A lower bound worked in full for the chlorite ion (ClO₂⁻), (4e, 4o)

The model geometry is C2v, with these bond lengths in Å: each Cl–O 1.60. Angle: O1–Cl–O2 118°. H is the Coulomb Hamiltonian of 4 electrons in the 4 natural orbitals of a ¹A₁ CASSCF/cc-pVDZ solution, with 15 inner orbitals (7 a₁, 1 a₂, 3 b₁, 4 b₂) kept full.

Orbitals (C2v labels; main atomic weights):
1 (a₁): σ(Cl–O); Cl 3p 47%, O 2p 44%
2 (b₂): σ(Cl–O); O 2p 63%, Cl 3p 32%
3 (a₁): σ*(Cl–O); O 2p 56%, Cl 3p 26%
4 (b₂): σ*(Cl–O); Cl 3p 43%, O 2p 42%

With E_pq = Σ_σ a†_pσ a_qσ, and leaving out the constant energy of the nuclei and inner orbitals, H = Σ h_pq E_pq + ½ Σ (pq|rs)(E_pq E_rs − δ_qr E_ps). The integrals below, rounded to whole millihartrees (mEh), define this finite model, whose lower bounds say nothing about the continuum. Those not related to them by permutation symmetry are zero.
h₁₁ = −1637, h₂₂ = −1573, h₃₃ = −1116, h₄₄ = −959, h₁₃ = 133, h₂₄ = 99
(11|11) = 468, (22|22) = 460, (33|33) = 529, (44|44) = 521, (11|22) = 442, (11|33) = 478, (11|44) = 457, (22|33) = 471, (22|44) = 473, (33|44) = 493
(12|12) = 116, (13|13) = 109, (14|14) = 59, (23|23) = 106, (24|24) = 105, (34|34) = 141
(11|13) = −48, (11|24) = −21, (12|14) = 48, (12|23) = 84, (12|34) = 118, (13|22) = 2, (13|24) = 88, (13|33) = −8, (13|44) = −5, (14|23) = 74, (14|34) = 66, (22|24) = −2, (23|34) = 104, (24|33) = 22, (24|44) = −18

Enclose its lowest singlet energy E by a trial state and a certificate short enough to check.

Energy bounds are rounded outwards (lower ones down, upper ones up), and floors on eigenvalues and the certificate's constant are rounded down. Gaps come from the printed energies.

The determinant Φ with occupations |2200⟩ has E₀ = 2h₁₁ + 2h₂₂ + (11|11) + (22|22) + 4(11|22) − 2(12|12) = −3956. These orthogonal functions have its spin:
E₃₂²Φ/2, with coupling to Φ (23|23) = 106, lies −2h₂₂ + 2h₃₃ − (22|22) + (33|33) − 4(11|22) + 4(11|33) + 2(12|12) − 2(13|13) = 1141 above it
E₃₁E₄₂Φ, with squared norm 4 and coupling to Φ 4(13|24) − 2(14|23) = 204
E₃₁²Φ/2, with coupling to Φ (13|13) = 109
E₄₂²Φ/2, with coupling to Φ (24|24) = 105
E₄₁²Φ/2, with coupling to Φ (14|14) = 59
On Φ and these, H − E₀ has the lower triangle [0; 106, 1141; 204, −384, 5952; 109, 116, 116, 1239; 105, 141, 116, 0, 1463; 59, 0, −384, 141, 116, 1555]. The coefficients 1, −0.09, −0.04, −0.07, −0.06, −0.04 give E ≤ −3956 − 33.8452/1.0246 ≤ −3989.03. Full CI, which is numerically exact, gives E ≤ −4006.496, so the correlation energy E₀ − E is 50.496 mEh.

On 4 electrons, H is a sum over pairs of K = (h + h′)/3 + v, where h and h′ act on the pair's two electrons and v is their repulsion. A singlet has on average 3 singlet and 3 triplet pairs. Each costs at least K's lowest eigenvalue for its spin (the D condition). The normalized pair 11 has 2×(−1637)/3 + 468 = −623.3, and 12 has (−1637 − 1573)/3 + 442 ± 116. Here are K's blocks, as rounded lower triangles, each with a floor on its eigenvalues that was proved by exact elimination.
Singlet 11, 13, 22, 24, 33, 44: [−623.3; −5.2, −330.7; 116.0, 118.8, −588.7; 67.9, 192.0, 43.8, −266.0; 109.0, 51.4, 106.0, 147.1, −215.0; 59.0, 93.3, 105.0, 21.2, 141.0, −118.3] ≥ −749.0
Singlet 12, 14, 23, 34: [−512.0; 60.0, −349.3; 130.3, 206.0, −319.3; 162.0, 105.3, 159.0, −57.7] ≥ −600.7
Triplet 12, 14, 23, 34: [−744.0; −36.0, −467.3; 37.7, 30.0, −531.3; 14.0, −26.7, 49.0, −339.7] ≥ −756.3
Triplet 13, 24: [−548.7; 44.0, −476.0] ≥ −569.5
So E ≥ −3×749.0 − 3×756.3 = −4515.9, a gap of 1009% of the correlation energy.

Holes give the Q condition. The full shell has the Fock elements F₁₁ = −1637 + 468 + 2×442 − 116 + 2×478 − 109 + 2×457 − 59 = 1301, F₂₂ = −1573 + 460 + 2×442 − 116 + 2×471 − 106 + 2×473 − 105 = 1332, F₃₃ = −1116 + 529 + 2×478 − 109 + 2×471 − 106 + 2×493 − 141 = 1941, F₄₄ = −959 + 521 + 2×457 − 59 + 2×473 − 105 + 2×493 − 141 = 2103, F₁₃ = −79 and F₂₄ = −71, and the energy tr(h + F) = 1392. Its 4 holes have −F for h and the same repulsion, and form 3 singlet and 3 triplet pairs.
Singlet 11, 13, 22, 24, 33, 44: [−399.3; −30.6, −493.7; 116.0, 118.8, −428.0; 67.9, 192.0, 30.6, −567.0; 109.0, 25.9, 106.0, 147.1, −765.0; 59.0, 93.3, 105.0, 8.0, 141.0, −881.0] ≥ −1010.5
Singlet 12, 14, 23, 34: [−319.7; 50.7, −618.7; 112.3, 206.0, −514.0; 162.0, 87.3, 149.7, −714.0] ≥ −814.9
Triplet 12, 14, 23, 34: [−551.7; −45.3, −736.7; 55.7, 30.0, −726.0; 14.0, −44.7, 58.3, −996.0] ≥ −1017.1
Triplet 13, 24: [−711.7; 44.0, −777.0] ≥ −799.2
So E ≥ 1392 − 3×1010.5 − 3×1017.1 = −4690.8, a gap of 1355%.

Subtracting squares first does better. Let γ_pq = ⟨E_pq⟩ and Γ_pq,rs = Σ_στ ⟨a†_pσ a†_qτ a_sτ a_rσ⟩ = Γ_qp,sr = Γ_rs,pq in a real state, so that ⟨H⟩ = Σ h_pq γ_pq + ½ Σ (pr|qs) Γ_pq,rs. ‖B‖² is ⟨B†B⟩ summed over any spin components, P†_pq = a†_p↑a†_q↓ + a†_q↑a†_p↓ (one term if p = q), and σ_pq = a†_p σ a_q with Pauli's matrices.
s₁ = ‖P†₂₃ + 0.91P†₁₂ + 0.62P†₁₄ + 0.13P†₃₄‖² = 4.4588 − 1.2125γ₁₁ − 1.8281γ₂₂ − 1.0169γ₃₃ − 0.4013γ₄₄ − 1.9812γ₁₃ − 1.3884γ₂₄ + 0.8281Γ₁₂,₁₂ + 0.8281Γ₁₂,₂₁ + 0.3844Γ₁₄,₁₄ + 0.3844Γ₁₄,₄₁ + Γ₂₃,₂₃ + Γ₂₃,₃₂ + 0.0169Γ₃₄,₃₄ + 0.0169Γ₃₄,₄₃ + 1.1284Γ₁₂,₁₄ + 1.82Γ₁₂,₂₃ + 1.82Γ₁₂,₃₂ + 0.2366Γ₁₂,₃₄ + 1.1284Γ₁₂,₄₁ + 0.2366Γ₁₂,₄₃ + 1.24Γ₁₄,₂₃ + 1.24Γ₁₄,₃₂ + 0.1612Γ₁₄,₃₄ + 0.1612Γ₁₄,₄₃ + 0.26Γ₂₃,₃₄ + 0.26Γ₂₃,₄₃
s₂ = ‖P†₂₂ + 0.57P†₁₁ + 0.15P†₃₃ + 0.11P†₄₄‖² = 1.3595 − 0.3249γ₁₁ − γ₂₂ − 0.0225γ₃₃ − 0.0121γ₄₄ + 0.16245Γ₁₁,₁₁ + 0.5Γ₂₂,₂₂ + 0.01125Γ₃₃,₃₃ + 0.00605Γ₄₄,₄₄ + 0.57Γ₁₁,₂₂ + 0.0855Γ₁₁,₃₃ + 0.0627Γ₁₁,₄₄ + 0.15Γ₂₂,₃₃ + 0.11Γ₂₂,₄₄ + 0.0165Γ₃₃,₄₄
s₃ = ‖P†₁₂ − 0.59P†₂₃ − 0.54P†₁₄ + 0.12P†₃₄‖² = 3.3082 − 1.2916γ₁₁ − 1.3481γ₂₂ − 0.3625γ₃₃ − 0.306γ₄₄ + 1.3096γ₁₃ + 1.2216γ₂₄ + Γ₁₂,₁₂ + Γ₁₂,₂₁ + 0.2916Γ₁₄,₁₄ + 0.2916Γ₁₄,₄₁ + 0.3481Γ₂₃,₂₃ + 0.3481Γ₂₃,₃₂ + 0.0144Γ₃₄,₃₄ + 0.0144Γ₃₄,₄₃ − 1.08Γ₁₂,₁₄ − 1.18Γ₁₂,₂₃ − 1.18Γ₁₂,₃₂ + 0.24Γ₁₂,₃₄ − 1.08Γ₁₂,₄₁ + 0.24Γ₁₂,₄₃ + 0.6372Γ₁₄,₂₃ + 0.6372Γ₁₄,₃₂ − 0.1296Γ₁₄,₃₄ − 0.1296Γ₁₄,₄₃ − 0.1416Γ₂₃,₃₄ − 0.1416Γ₂₃,₄₃
s₄ = ‖P†₁₃ + 0.75P†₂₄ + 0.48P†₂₂ + 0.04P†₃₃‖² = 3.357 − γ₁₁ − 0.7929γ₂₂ − 1.0016γ₃₃ − 0.5625γ₄₄ − 0.08γ₁₃ − 0.72γ₂₄ + Γ₁₃,₁₃ + Γ₁₃,₃₁ + 0.1152Γ₂₂,₂₂ + 0.5625Γ₂₄,₂₄ + 0.5625Γ₂₄,₄₂ + 0.0008Γ₃₃,₃₃ + 0.96Γ₁₃,₂₂ + 1.5Γ₁₃,₂₄ + 0.08Γ₁₃,₃₃ + 1.5Γ₁₃,₄₂ + 0.72Γ₂₂,₂₄ + 0.0192Γ₂₂,₃₃ + 0.06Γ₂₄,₃₃
s₅ = ‖P†₁₁ + 0.82P†₂₄ + 0.6P†₁₃ + 0.13P†₃₃‖² = 3.0817 − 1.36γ₁₁ − 0.6724γ₂₂ − 0.3769γ₃₃ − 0.6724γ₄₄ − 1.356γ₁₃ + 0.5Γ₁₁,₁₁ + 0.36Γ₁₃,₁₃ + 0.36Γ₁₃,₃₁ + 0.6724Γ₂₄,₂₄ + 0.6724Γ₂₄,₄₂ + 0.00845Γ₃₃,₃₃ + 1.2Γ₁₁,₁₃ + 1.64Γ₁₁,₂₄ + 0.13Γ₁₁,₃₃ + 0.984Γ₁₃,₂₄ + 0.156Γ₁₃,₃₃ + 0.984Γ₁₃,₄₂ + 0.2132Γ₂₄,₃₃
s₆ = ‖σ₁₃ + 0.71σ₂₄ − 0.16σ₃₁ − 0.12σ₄₂‖² = 0.0768γ₁₁ + 0.0432γ₂₂ + 3γ₃₃ + 1.5123γ₄₄ − 2.0512Γ₁₃,₁₃ − 1.0256Γ₁₃,₃₁ − 1.037Γ₂₄,₂₄ − 0.5185Γ₂₄,₄₂ + 0.96Γ₁₁,₃₃ + 0.4672Γ₁₂,₃₄ + 0.9344Γ₁₂,₄₃ − 2.9168Γ₁₄,₂₃ − 1.4584Γ₁₄,₃₂ + 0.5112Γ₂₂,₄₄
s₇ = ‖σ₂₃ + 0.86σ₁₄ − 0.15σ₃₂ − 0.09σ₄₁‖² = 0.0243γ₁₁ + 0.0675γ₂₂ + 3γ₃₃ + 2.2188γ₄₄ − 1.4954Γ₁₄,₁₄ − 0.7477Γ₁₄,₄₁ − 2.045Γ₂₃,₂₃ − 1.0225Γ₂₃,₃₂ + 0.4644Γ₁₁,₄₄ + 0.876Γ₁₂,₃₄ + 0.438Γ₁₂,₄₃ − 3.494Γ₁₃,₂₄ − 1.747Γ₁₃,₄₂ + 0.9Γ₂₂,₃₃
s₈ = ‖E₂₄ + 0.34E₁₃ + 0.16E₃₁ + 0.14E₄₂‖² = 0.0256γ₁₁ + 0.0196γ₂₂ + 0.1156γ₃₃ + γ₄₄ + 0.1412Γ₁₃,₃₁ + 1.0196Γ₂₄,₄₂ + 0.1088Γ₁₁,₃₃ + 0.4152Γ₁₂,₃₄ + 0.7248Γ₁₄,₃₂ + 0.28Γ₂₂,₄₄
s₉ = ‖P†₁₄ − 0.72P†₂₃ + 0.11P†₁₂ + 0.01P†₃₄‖² = 3.0612 − 1.0121γ₁₁ − 0.5305γ₂₂ − 0.5185γ₃₃ − 1.0001γ₄₄ + 0.1384γ₁₃ − 0.2056γ₂₄ + 0.0121Γ₁₂,₁₂ + 0.0121Γ₁₂,₂₁ + Γ₁₄,₁₄ + Γ₁₄,₄₁ + 0.5184Γ₂₃,₂₃ + 0.5184Γ₂₃,₃₂ + 0.0001Γ₃₄,₃₄ + 0.0001Γ₃₄,₄₃ + 0.22Γ₁₂,₁₄ − 0.1584Γ₁₂,₂₃ − 0.1584Γ₁₂,₃₂ + 0.0022Γ₁₂,₃₄ + 0.22Γ₁₂,₄₁ + 0.0022Γ₁₂,₄₃ − 1.44Γ₁₄,₂₃ − 1.44Γ₁₄,₃₂ + 0.02Γ₁₄,₃₄ + 0.02Γ₁₄,₄₃ − 0.0144Γ₂₃,₃₄ − 0.0144Γ₂₃,₄₃
s₁₀ = ‖E₁₃ − 0.36E₂₄ + 0.08E₃₁ + 0.08E₄₂‖² = 0.0064γ₁₁ + 0.0064γ₂₂ + γ₃₃ + 0.1296γ₄₄ + 1.0064Γ₁₃,₃₁ + 0.136Γ₂₄,₄₂ + 0.16Γ₁₁,₃₃ + 0.1024Γ₁₂,₃₄ − 0.7072Γ₁₄,₃₂ − 0.0576Γ₂₂,₄₄

In ⟨H⟩ − 108.9s₁ − 196s₂ − 41s₃ − 150s₄ − 43s₅ − 54.6s₆ − 50.5s₇ − 72s₈ − 8s₉ − 8s₁₀, these coefficients change:
constant: −4.4588×108.9 − 1.3595×196 − 3.3082×41 − 3.357×150 − 3.0817×43 − 3.0612×8 ≥ −1548.22
γ₁₁: −1637 + 1.2125×108.9 + 0.3249×196 + 1.2916×41 + 150 + 1.36×43 − 0.0768×54.6 − 0.0243×50.5 − 0.0256×72 + 1.0121×8 − 0.0064×8 ≈ −1179.06
γ₂₂: −1573 + 1.8281×108.9 + 196 + 1.3481×41 + 0.7929×150 + 0.6724×43 − 0.0432×54.6 − 0.0675×50.5 − 0.0196×72 + 0.5305×8 − 0.0064×8 ≈ −977.79
γ₃₃: −1116 + 1.0169×108.9 + 0.0225×196 + 0.3625×41 + 1.0016×150 + 0.3769×43 − 3×54.6 − 3×50.5 − 0.1156×72 + 0.5185×8 − 8 ≈ −1147.02
γ₄₄: −959 + 0.4013×108.9 + 0.0121×196 + 0.306×41 + 0.5625×150 + 0.6724×43 − 1.5123×54.6 − 2.2188×50.5 − 72 + 1.0001×8 − 0.1296×8 ≈ −1046.75
γ₁₃: 266 + 1.9812×108.9 − 1.3096×41 + 0.08×150 + 1.356×43 − 0.1384×8 ≈ 497.26
γ₂₄: 198 + 1.3884×108.9 − 1.2216×41 + 0.72×150 + 0.2056×8 ≈ 408.76
Γ₁₁,₁₁: 234 − 0.16245×196 − 0.5×43 ≈ 180.66
Γ₁₂,₁₂: 442 − 0.8281×108.9 − 41 − 0.0121×8 ≈ 310.72
Γ₁₂,₂₁: 116 − 0.8281×108.9 − 41 − 0.0121×8 ≈ −15.28
Γ₁₃,₁₃: 478 − 150 − 0.36×43 + 2.0512×54.6 ≈ 424.52
Γ₁₃,₃₁: 109 − 150 − 0.36×43 + 1.0256×54.6 − 0.1412×72 − 1.0064×8 ≈ −18.7
Γ₁₄,₁₄: 457 − 0.3844×108.9 − 0.2916×41 + 1.4954×50.5 − 8 ≈ 470.7
Γ₁₄,₄₁: 59 − 0.3844×108.9 − 0.2916×41 + 0.7477×50.5 − 8 ≈ 34.94
Γ₂₂,₂₂: 230 − 0.5×196 − 0.1152×150 = 114.72
Γ₂₃,₂₃: 471 − 108.9 − 0.3481×41 + 2.045×50.5 − 0.5184×8 ≈ 446.95
Γ₂₃,₃₂: 106 − 108.9 − 0.3481×41 + 1.0225×50.5 − 0.5184×8 ≈ 30.32
Γ₂₄,₂₄: 473 − 0.5625×150 − 0.6724×43 + 1.037×54.6 ≈ 416.33
Γ₂₄,₄₂: 105 − 0.5625×150 − 0.6724×43 + 0.5185×54.6 − 1.0196×72 − 0.136×8 ≈ −54.48
Γ₃₃,₃₃: 264.5 − 0.01125×196 − 0.0008×150 − 0.00845×43 ≈ 261.81
Γ₃₄,₃₄: 493 − 0.0169×108.9 − 0.0144×41 − 0.0001×8 ≈ 490.57
Γ₃₄,₄₃: 141 − 0.0169×108.9 − 0.0144×41 − 0.0001×8 ≈ 138.57
Γ₄₄,₄₄: 260.5 − 0.00605×196 ≈ 259.31
Γ₁₁,₁₃: −96 − 1.2×43 = −147.6
Γ₁₁,₂₂: 116 − 0.57×196 = 4.28
Γ₁₁,₂₄: 96 − 1.64×43 = 25.48
Γ₁₁,₃₃: 109 − 0.0855×196 − 0.13×43 − 0.96×54.6 − 0.1088×72 − 0.16×8 ≈ 25.12
Γ₁₁,₄₄: 59 − 0.0627×196 − 0.4644×50.5 ≈ 23.26
Γ₁₂,₁₄: −42 − 1.1284×108.9 + 1.08×41 − 0.22×8 ≈ −122.36
Γ₁₂,₂₃: 168 − 1.82×108.9 + 1.18×41 + 0.1584×8 ≈ 19.45
Γ₁₂,₃₂: 4 − 1.82×108.9 + 1.18×41 + 0.1584×8 ≈ −144.55
Γ₁₂,₃₄: 176 − 0.2366×108.9 − 0.24×41 − 0.4672×54.6 − 0.876×50.5 − 0.4152×72 − 0.0022×8 − 0.1024×8 ≈ 39.92
Γ₁₂,₄₁: 96 − 1.1284×108.9 + 1.08×41 − 0.22×8 ≈ 15.64
Γ₁₂,₄₃: 148 − 0.2366×108.9 − 0.24×41 − 0.9344×54.6 − 0.438×50.5 − 0.0022×8 ≈ 39.24
Γ₁₃,₂₂: 168 − 0.96×150 = 24
Γ₁₃,₂₄: 236 − 1.5×150 − 0.984×43 + 3.494×50.5 ≈ 145.14
Γ₁₃,₃₃: −16 − 0.08×150 − 0.156×43 ≈ −34.71
Γ₁₃,₄₂: 148 − 1.5×150 − 0.984×43 + 1.747×50.5 ≈ −31.09
Γ₁₄,₂₃: 236 − 1.24×108.9 − 0.6372×41 + 2.9168×54.6 + 1.44×8 ≈ 245.62
Γ₁₄,₃₂: 176 − 1.24×108.9 − 0.6372×41 + 1.4584×54.6 − 0.7248×72 + 1.44×8 + 0.7072×8 ≈ 59.46
Γ₁₄,₃₄: −10 − 0.1612×108.9 + 0.1296×41 − 0.02×8 ≈ −22.4
Γ₁₄,₄₃: 132 − 0.1612×108.9 + 0.1296×41 − 0.02×8 ≈ 119.6
Γ₂₂,₂₄: −4 − 0.72×150 = −112
Γ₂₂,₃₃: 106 − 0.15×196 − 0.0192×150 − 0.9×50.5 = 28.27
Γ₂₂,₄₄: 105 − 0.11×196 − 0.5112×54.6 − 0.28×72 + 0.0576×8 ≈ 35.83
Γ₂₃,₃₄: 208 − 0.26×108.9 + 0.1416×41 + 0.0144×8 ≈ 185.61
Γ₂₃,₄₃: 44 − 0.26×108.9 + 0.1416×41 + 0.0144×8 ≈ 21.61
Γ₂₄,₃₃: 208 − 0.06×150 − 0.2132×43 ≈ 189.83
Γ₃₃,₄₄: 141 − 0.0165×196 ≈ 137.77
Sharing each, unrounded, among its equal moments gives new integrals, and a new K.
Singlet 11, 13, 22, 24, 33, 44: [−424.72; 12.84, −369.54; 4.28, 16.97, −422.42; 18.02, 57.02, 17.15, −312.99; 25.12, 92.66, 28.27, 134.23, −241.05; 23.26, 93.34, 35.83, 70.89, 137.77, −179.20] ≥ −428.32
Singlet 12, 14, 23, 34: [−423.50; 14.76, −236.29; 20.33, 152.54, −231.00; 39.58, 131.48, 171.73, −102.12] ≥ −428.32
Triplet 12, 14, 23, 34: [−392.95; −0.87, −306.18; −0.88, 93.08, −291.63; 0.34, 11.88, 13.87, −379.26] ≥ −392.98
Triplet 13, 24: [−332.14; 88.11, −204.04] ≥ −377.03
So E ≥ −1548.22 − 3×428.32 − 3×392.98 = −4012.12, a gap of 11%, and with the short trial state −4012.12 ≤ E ≤ −3989.03.

What each square buys, with the weights optimized afresh each time:
square | E ≥ with those up to it | E ≥ with all but it
s₁ | −4280 | −4253
s₂ | −4132.5 | −4228
s₃ | −4101.3 | −4073.5
s₄ | −4065.4 | −4080.2
s₅ | −4048.6 | −4038.2
s₆ | −4041.4 | −4040.9
s₇ | −4028.8 | −4031.2
s₈ | −4012.4 | −4028.8
s₉ | −4011.9 | −4012.4
s₁₀ | −4011.8 | −4011.9

A semidefinite program over all squares of aa, a†a† and a†a (DQG) certifies −4006.953 (a gap of 0.91%, in 0.03 s). Adding T1 and T2′, the sums of two squares of cubic operators whose three-electron terms cancel, gives −4006.497 (exact but for rounding).